Contact forces on a line: energy bounds for AAB, AAC and AABC with masses 1 : 6 : 2

Particles on a continuous line, at zero total momentum, have H = Σpᵢ²/2mᵢ − Σgᵢⱼ δ(xᵢ − xⱼ), with ħ = 1, masses m_A = 1, m_B = 6 and m_C = 2, and couplings g_AA = −1, g_AB = 4, g_AC = 2 and g_BC = 2. Like particles are bosons. Bound the bottom E of the spectrum of AAB, AAC and AABC, and test its stability.

Bounds given as decimals are rounded outwards (lower ones down, upper ones up), and decimal values of ε down. Percentages come from the printed numbers.

Pairs. If the kinetic energy is shared out as Σaᵢⱼpᵢⱼ², with pᵢⱼ conjugate to xᵢ − xⱼ, each attractive pair contributes at least −g²/4a. With μ the reduced mass, the naive a = 1/[2μ(N − 1)], for N particles, drops the pairs' overall motion, and Hall and Post's a = (mᵢ + mⱼ)/(2μΣm) does not. Their optimized version also mixes spectators' momenta into each pᵢⱼ (particles are numbered alphabetically). Percentages are gaps to the best upper bound, relative to its size.
For AAB, the attractive pairs AB get a = 7/24 and E ≥ 2 × (−96/7) = −192/7 (127%), or a = 49/96 and E ≥ 2 × (−384/49) = −768/49 (30%). With p₁₃ = (p₁ − p₃)/2 − (161/376)p₂, the shares can be a = 0.5803, rounded down, and E ≥ −13.79 (14%).
For AAC, the attractive pairs AC get a = 3/8 and E ≥ 2 × (−8/3) = −16/3 (156%), or a = 9/16 and E ≥ 2 × (−16/9) = −32/9 (71%). With p₁₃ = (p₁ − p₃)/2 − (21/64)p₂, the shares can be a = 0.7281, rounded down, and E ≥ −2.747 (32%).
For AABC, the attractive pairs AB, AC and BC get a = (7/36, 1/4, 1/9) and E ≥ 2 × (−144/7) + 2 × (−4) − 9 = −407/7 (143%), or a = (49/120, 9/40, 4/15) and E ≥ 2 × (−480/49) + 2 × (−40/9) − 15/4 ≥ −32.24 (35%). With p₁₃ = (p₁ − p₃)/2 − (179/444)p₂ − (47/148)p₄, p₁₄ = (p₁ − p₄)/2 − (45/311)p₂ − (26/311)p₃ and p₃₄ = (p₃ − p₄)/2 + (89/340)(p₁ + p₂), the shares can be a = (0.47193, 0.27659, 0.20600), rounded down, and E ≥ −29.04 (22%).

Orderings. Cut space into the orderings of the particles, and split each contact's g into shares y and y′ for the two orderings that meet there. In one ordering, give the particles numbers u that step up by y from left to right. Completing the squares |∂ᵢΨ + 2mᵢuᵢΨ|², with Σmu shifted to 0, absorbs those shares and leaves the energy ε = −2[Σmu² − (Σmu)²/Σm], so E ≥ min ε. One choice is y = g/2. Another is Barta's, 2mᵢuᵢ = −∂ᵢ ln ψ for ψ = exp(−Σκᵢⱼ|xᵢ − xⱼ|) with κ = μg, and then ε is ψ's local energy. Mirror images are counted together.
For AAB, κ = −1/2 (AA) and 24/7 (AB).
ordering | ε for y = g/2 | 2mu from ψ | its ε
AAB | −151/16 | −41/14, −55/14, 48/7 | −15.93
ABA | −16 | −41/14, 0, 41/14 | −8.58
Halving is limited by ABA, where u = (0, 2, 4) and E ≥ −2[40 − 16²/8] = −16 (32%). Barta's choice is limited by AAB, and gives E ≥ −15.93 (32%).
For AAC, κ = −1/2 (AA) and 4/3 (AC).
ordering | ε for y = g/2 | 2mu from ψ | its ε
AAC | −11/8 | −5/6, −11/6, 8/3 | −137/36
ACA | −4 | −5/6, 0, 5/6 | −25/36
Halving is limited by ACA, where u = (0, 1, 2) and E ≥ −2[6 − 4²/4] = −4 (92%). Barta's choice is limited by AAC, and gives E ≥ −137/36 (83%).
For AABC, κ = −1/2 (AA), 24/7 (AB), 4/3 (AC) and 3 (BC).
ordering | ε for y = g/2 | 2mu from ψ | its ε
AABC | −321/20 | −179/42, −221/42, 27/7, 17/3 | −32.20
AACB | −209/20 | −179/42, −221/42, −1/3, 69/7 | −31.06
ABAC | −224/5 | −179/42, −3, 67/42, 17/3 | −19.14
ABCA | −96/5 | −179/42, −3, 3, 179/42 | −21.17
ACAB | −236/5 | −179/42, −3, −109/42, 69/7 | −22.80
BAAC | −461/20 | −69/7, 109/42, 67/42, 17/3 | −20.77
Halving is limited by ACAB, where u = (0, 1, 2, 4) and E ≥ −2[102 − 28²/10] = −236/5 (98%). Barta's choice is limited by AABC, and gives E ≥ −32.20 (35%).

Best shares. Maximizing min ε, with y + y′ ≥ g at each contact, is a convex problem, whose solution is rounded here. The last column compares its multipliers with the orderings' probabilities in the best one-term trial state, each rounded so that they add up to 1. For AAB:
ordering | y | ε | probability
AAB | −0.5, 2.25 | −12.25 | 0.538 / 0.484
ABA | 1.75, 1.75 | −12.25 | 0.462 / 0.516
So E ≥ −12.25 (1.2%, 0.04 s).
For AAC:
ordering | y | ε | probability
AAC | −0.5, 1.25 | −2.250 | 0.600 / 0.478
ACA | 0.75, 0.75 | −2.250 | 0.400 / 0.522
So E ≥ −2.250 (8.0%, <0.01 s).
For AABC:
ordering | y | ε | probability
AABC | −0.5, 2.511, 1.061 | −24.05 | 0.209 / 0.183
AACB | −0.5, 2.117, 0.939 | −24.06 | 0.121 / 0.106
ABAC | 1.845, 1.489, 0.47 | −24.06 | 0.194 / 0.212
ABCA | 2.058, 1, 1.53 | −24.06 | 0.273 / 0.285
ACAB | 1.17, −0.117, 1.942 | −24.06 | 0.122 / 0.123
BAAC | 2.155, −0.5, 0.83 | −24.05 | 0.081 / 0.091
So E ≥ −24.06 (0.71%, 0.02 s).

Upper bounds. The state exp(−Σ c × gap between neighbours) is continuous if each rate c depends only on the two groups that the gap separates, and an ordering then has weight Π1/c, as does its mirror image.
For AAB, ψ has c = 41/14 (A|AB) and 48/7 (B|AA), and the weighted mean of its unrounded ε gives E ≤ −11.96. Rates (3.1, 6.6) give −12.06, and a sum of six such terms gives −12.10 (0.1 s).
For AAC, ψ has c = 5/6 (A|AC) and 8/3 (C|AA), and the weighted mean of its ε gives E ≤ −1.891. Rates (1.1, 2.4) give −2.051, and a sum of six such terms gives −2.084 (0.4 s).
For AABC, ψ has c = 179/42 (A|ABC), 69/7 (B|AAC), 17/3 (C|AAB), 200/21 (AA|BC) and 305/42 (AB|AC), and the weighted mean of its unrounded ε gives E ≤ −23.69. Rates (4.3, 10, 5.8, 8.9, 7.7) give −23.82, and a sum of six such terms gives −23.89 (1.7 s).

Result. The same method bounds the fragments, whose energies are the break-up thresholds. For AAB, −12.25 ≤ E ≤ −12.10. The thresholds obey E(AB) ≥ −48/7 and E(AA) ≥ 0, so AAB is stable by at least 5.2. For AAC, −2.250 ≤ E ≤ −2.084. The thresholds obey E(AC) ≥ −4/3 and E(AA) ≥ 0, so AAC is stable by at least 0.75. For AABC, −24.06 ≤ E ≤ −23.89. The thresholds obey E(ABC) ≥ −14.28, E(AAB) ≥ −12.25, E(AC) + E(AB) ≥ −8.20 and E(BC) + E(AA) ≥ −3.00, and the rest are no lower than the last, so AABC is stable by at least 9.6.